Partition function of an Ising model with couplings of both signs on a 3×3 cylinder

Spins σ = ±1 on sites a to i have H = −ΣJσσ′ over 15 bonds.
J = 1: ag, bc, bh, cf
J = −1: ab, ad, be, ci, de, dg, ef, eh, fi, gh, hi
Bound ln Z at kT = 1.

Bounds are rounded outwards (lower ones down, upper ones up), and the gaps between them come from the printed numbers.

As a trial state, keep only the tree ag, bh, ci, dg, eh, fi, gh, hi. Correlations multiply along it, with t = tanh(1) = 0.7616, so the other bonds' J⟨σσ⟩ are: ab via gh, t³; ad via g, t²; bc via hi, t³; be via h, t²; cf via i, t²; de via gh, t³; ef via hi, t³. Gibbs–Bogoliubov adds (3t² + 4t³)/T to 9 ln 2 + 8 ln cosh(1), so ln Z ≥ 13.215. Retuning the tree's correlations gives 15.708, with bh moving most, to 0.999.

If a random tree contains each bond with probability ρ, then H is the mean of tree models with couplings J/ρ, and convexity bounds ln Z from above. With the two trees
ab, ag, be, cf, ci, dg, ef, eh
ad, bc, bh, de, ef, fi, gh, hi
equally likely, ln Z ≤ 9 ln 2 + 7 ln cosh(2) + ln cosh(1) ≤ 15.948. Over all 1,728 spanning trees, ρ is the effective resistance: 4/9 on be, bh, eh; 19/36 on ad, ag, cf, ci, dg, fi; 7/12 on ab, bc, de, ef, gh, hi. That gives 15.891.

Any n sites can hold Σρ ≤ n − 1, and within that limit the best ρ evens out |J|/ρ. The densest part is the whole graph, with Σ|J| = 15 for eight tree bonds. So ln Z ≤ 9 ln 2 + 8 ln cosh(15/8) ≤ 15.880, whatever the signs.

Splitting Z by the relative signs of some spins merges them into one, which feels the sum of their fields. Each line bounds one branch's ln Z with its own best ρ, after any constant ΣJσσ′/T among the merged spins.
a = e: field −2b − 2d − f + g − h; 8 ln 2 + 4 ln cosh(9/4) + 3 ln cosh(2) ≤ 15.792
a = −e: field f + g + h; 8 ln 2 + 6 ln cosh(5/3) + ln cosh(1) ≤ 12.031
a = e = g: field −2b − 3d − f − 2h; 1 + 7 ln 2 + ln cosh(3) + 2 ln cosh(5/2) + 3 ln cosh(2) ≤ 15.764
a = e = −g: field −2b − d − f; −1 + 7 ln 2 + ln cosh(2) + 4 ln cosh(7/4) + ln cosh(1) ≤ 9.958
a = −e = g: field −d + f; 1 + 7 ln 2 + 4 ln cosh(3/2) + 2 ln cosh(1) ≤ 10.142
a = −e = −g: field d + f + 2h; −1 + 7 ln 2 + ln cosh(2) + 4 ln cosh(7/4) + ln cosh(1) ≤ 9.958
a = e = g = c: field −b − 3d − 2h − i; 1 + 6 ln 2 + ln cosh(3) + 3 ln cosh(2) + ln cosh(1) ≤ 11.8771
a = e = g = −c: field −3b − 3d − 2f − 2h + i; 1 + 6 ln 2 + 3 ln cosh(3) + 2 ln cosh(5/2) ≤ 15.7141
a = e = −g = c: field −b − d − i; −1 + 6 ln 2 + 3 ln cosh(4/3) + 2 ln cosh(1) ≤ 6.1486
a = e = −g = −c: field −3b − d − 2f + i; −1 + 6 ln 2 + ln cosh(3) + 3 ln cosh(2) + ln cosh(1) ≤ 9.8771
a = −e = g = c: field b − d + 2f − i; 1 + 6 ln 2 + 2 ln cosh(2) + 2 ln cosh(3/2) + ln cosh(1) ≤ 9.9536
a = −e = g = −c: field −b − d + i; 1 + 6 ln 2 + 3 ln cosh(4/3) + 2 ln cosh(1) ≤ 8.1486
a = −e = −g = c: field b + d + 2f + 2h − i; −1 + 6 ln 2 + 3 ln cosh(7/3) + ln cosh(2) + ln cosh(1) ≤ 9.8664
a = −e = −g = −c: field −b + d + 2h + i; −1 + 6 ln 2 + 3 ln cosh(2) + 2 ln cosh(1) ≤ 8.0015
The table sums Z over these branches and those of further splits, giving each its own retuned tree for the lower bound. The spins are picked greedily for the upper bound, in an untimed search. Gaps are relative to ln Z − 9 ln 2, which by enumeration is 9.479.
spins merged | ln Z ≥ | ln Z ≤ | gap | time
ae | 15.712 | 15.815 | 1.1% | 0.08 s
aeg | 15.712 | 15.774 | 0.65% | 0.1 s
aegc | 15.716 | 15.746 | 0.32% | 0.2 s
aegci | 15.716 | 15.719 | 0.032% | 0.3 s
aegcib | 15.716 | 15.717 | 0.011% | 0.04 s

Of three rings of 3 bonds, none is frustrated; of six rings of 4 bonds, none is frustrated. Enumeration gives the levels −15 (×2), −9 (×16), −7 (×18), −5 (×24), … and ln Z = 15.717. Bethe's choice ρ = 1 gives 12.745, which the bounds already show to be too low. At other temperatures, without branching, ln Z is bounded as follows.
T | tree ≥ | exact | reweighted ≤
4 | 6.57 | 6.78 | 7.09
2 | 8.57 | 8.79 | 9.34
1/2 | 30.69 | 30.69 | 30.70
1/4 | 60.69 | 60.69 | 60.70